27 spin-polarized electrons on Haldane's sphere at 2l = 57 with V₁ and V₃ repulsion

N = 27 spin-polarized electrons share the 58 orbitals of one Landau level on a sphere, a finite shell with l = 57/2. That is one flux quantum below the value 2l = (7/3) N − 5 of Jain's ν = 3/7 state. With n_m the number of pairs of angular momentum 2l − m (m odd), and Haldane's pseudopotentials V_m as coefficients,
H = n₁ + 0.75 n₃.
Bound the ground-state energy E.

Bounds are rounded outwards (lower ones down, upper ones up), and the certificate's constant down. Gaps come from the printed numbers.

The 29 numbers n_m ≥ 0 sum to 351. Spread evenly over the pair states they give 41.35, the mean energy of all 2.6×10¹⁶ states. The occupations 1100000000111111111110000000000000011111111111100000000011 of the L_z orbitals give E ≤ 31.12. An unrestricted determinant (2 s) gives E ≤ 30.68. Gaps to the best upper bound are given as shares of the 10.67 gained below that mean.

Minimizing ⟨H⟩ over mean n_m, under conditions that every state obeys, bounds E from below. The rank-k density multipole has the square G_k = 27 + 2 Σ R_k(m) n_m ≥ 0, where the 6j symbol in R_k(m) = 58(−1)^m{57/2 57/2 57−m; 57/2 57/2 k} makes it a polynomial in x = (57 − m)(58 − m)/1681.5 − 1: R₁ = x, R₂ = (3363 x² + 2 x − 1121)/2240.
The G_k with k ≤ 4 leave the bound at the trivial 0.
With G₁, …, G₅ alone, the minimum 8.57 has n₁ ≈ 8.58, n₅ ≈ 102.00, n₁₇ ≈ 42.12, n₁₉ ≈ 107.22, n₃₉ ≈ 89.49 and n₄₁ ≈ 1.59, where R₅ ≈ −0.031, −0.258, −0.041, −0.205, 0.405, 0.326 and G₁ = G₂ = G₃ = G₄ = G₅ = 0. Dually, with rounded multipliers, every V_m ≥ 0.0931 + 0.3149 R₁ + 0.4584 R₂ + 0.4837 R₃ + 0.3569 R₄ + 0.1746 R₅, and Σ R_k n_m ≥ −13.5, so E ≥ 351·0.0931 − 13.5·1.7885 ≥ 8.53.
With G₁, …, G₆ alone, the minimum 11.99 has n₁ ≈ 11.99, n₅ ≈ 91.16, n₁₅ ≈ 43.96, n₁₇ ≈ 84.88, n₃₃ ≈ 91.87, n₃₅ ≈ 8.45 and n₅₇ ≈ 18.69, where R₆ ≈ −0.229, 0.050, −0.275, −0.312, 0.060, −0.118, 1.000 and G₁ = G₂ = G₃ = G₄ = G₅ = G₆ = 0. Dually, again with rounded multipliers, every V_m ≥ 0.1082 + 0.3180 R₁ + 0.4559 R₂ + 0.4781 R₃ + 0.3802 R₄ + 0.2216 R₅ + 0.0732 R₆, so E ≥ 351·0.1082 − 13.5·1.9270 ≥ 11.96.
With G₁, …, G₈ alone, the minimum 12.34 has n₁ ≈ 12.34, n₅ ≈ 89.77, n₁₅ ≈ 67.22, n₁₇ ≈ 55.47, n₃₁ ≈ 86.63, n₃₃ ≈ 6.76, n₄₇ ≈ 29.24 and n₄₉ ≈ 3.57, where R₇ ≈ −0.366, 0.283, −0.166, 0.043, −0.324, −0.290, 0.163, −0.103 and G₁ = G₂ = G₃ = G₄ = G₅ = G₆ = G₇ = 0.
With G₁, …, G₁₀ alone, the minimum 12.41 has n₁ ≈ 12.41, n₅ ≈ 89.43, n₁₅ ≈ 78.00, n₁₇ ≈ 39.13, n₂₇ ≈ 29.38, n₂₉ ≈ 32.33, n₃₇ ≈ 49.27, n₃₉ ≈ 6.20 and n₅₇ ≈ 14.86, where R₁₀ ≈ −0.425, −0.094, −0.156, −0.248, −0.023, −0.216, 0.260, 0.311, 1.000 and G₁ = G₂ = G₃ = G₄ = G₅ = G₆ = G₇ = G₁₀ = 0.
Each row gives the bound, and the multipole that its minimum violates most, both from unrounded n_m.
conditions | E ≥ | gap | worst multipole | time
G_k, k ≤ 4 | 0.00 | 288% | G₅ = −212 | 6 ms
G_k, k ≤ 5 | 8.57 | 207% | G₆ = −113 | 9 ms
G_k, k ≤ 6 | 11.99 | 175% | G₃₉ = −90 | 10 ms
G_k, k ≤ 8 | 12.34 | 172% | G₁₀ = −124 | 20 ms
G_k, k ≤ 10 | 12.41 | 171% | G₁₁ = −113 | 20 ms
G_k, k ≤ 12 | 13.48 | 161% | G₂₁ = −100 | 30 ms
G_k, k ≤ 16 | 14.96 | 147% | G₂₂ = −35 | 50 ms
G_k, k ≤ 20 | 14.96 | 147% | G₂₂ = −29 | 70 ms
G_k, k ≤ 28 | 16.09 | 137% | G₄₂ = −16 | 0.5 s
G_k, k ≤ 57 | 16.13 | 136% | all ≥ 0 | 2 s

A rounded certificate for the full linear program subtracts
0.213 G₁ + 0.2693 G₂ + 0.2544 G₃ + 0.1603 G₄ + 0.0757 G₅ + 0.0479 G₉ + 0.0673 G₁₀ + 0.0907 G₁₁ + 0.0645 G₁₂ + 0.038 G₁₃ + 0.0005 G₁₉ + 0.0177 G₂₀ + 0.0344 G₂₁ + 0.0424 G₂₂ + 0.0259 G₂₃ + 0.0153 G₂₄ + 0.0009 G₂₈ + 0.0034 G₄₂
from H, leaving the constant −38.38320 and pair energies ≥ 0.15523. So E ≥ 351·0.15523 − 38.38320 ≥ 16.10. The best trial state's excess of 14.58 over that sits, by unrounded values, in n₃ (14%), G₁₁ (10%), G₃ (8%), G₁₂ (8%), G₄ (7%) and G₁₀ (7%), with the other 46% in smaller terms. The unrounded certificate, which isn't printed, proves the stronger 16.13.

For cubic O, O†O + OO† has no three-body part, so it constrains the n_m too. Its positivity for O = a†a†a† (T1: 81 blocks up to 10×10, 0.5 s) gives 21.58 (gap 85%). Adding O = a†a†a (T2: 85 blocks up to 29×29, 2 s) gives 24.95 (gap 54%). In all, 24.95 ≤ E ≤ 30.68, with the lower bound from the run with T2, whose own certificate isn't printed.

The mean n_m for m ≤ 19 at each optimum, and the structure factor from all the unrounded n_m (uncertified):
m | x | spread evenly | linear program | + T1, T2 | best trial
1 | 0.90 | 23.99 | 16.14 | 16.55 | 18.01
3 | 0.77 | 23.15 | 0 | 11.21 | 16.89
5 | 0.64 | 22.30 | 61.84 | 40.44 | 25.14
7 | 0.52 | 21.45 | 17.90 | 22.86 | 27.34
9 | 0.40 | 20.60 | 22.80 | 22.08 | 24.80
11 | 0.29 | 19.75 | 13.61 | 17.10 | 19.91
13 | 0.18 | 18.90 | 0 | 11.70 | 16.67
15 | 0.07 | 18.05 | 16.93 | 14.86 | 15.05
17 | −0.02 | 17.20 | 16.36 | 20.07 | 14.64
19 | −0.12 | 16.35 | 31.18 | 19.76 | 15.16
G_k/27 for k = 1, …, 12, linear program: 0, 0, 0, 0, 0, 0.19, 3.85, 1.11, 0, 0, 0, 0.
+ T1, T2: 0.02, 0.04, 0.09, 0.16, 0.26, 0.77, 2.15, 0.76, 0.51, 0.34, 0.28, 0.37.
Best trial: 0.04, 0.10, 0.17, 0.25, 0.34, 1.60, 0.87, 0.50, 0.51, 0.54, 0.59, 0.63.

Adding ⟨H⟩ ≤ 30.69 (just above the upper bound) and extremizing each quantity proves that every ground state has 10.80 ≤ ⟨n₁⟩ ≤ 23.78, 7.67 ≤ ⟨n₃⟩ ≤ 26.52, 2.75 ≤ ⟨G₆⟩ ≤ 76.33 and G₁ ≤ 28.9. As L(L + 1) = 840.75 G₁, its angular momentum is L ≤ 309/2, out of a possible 837/2.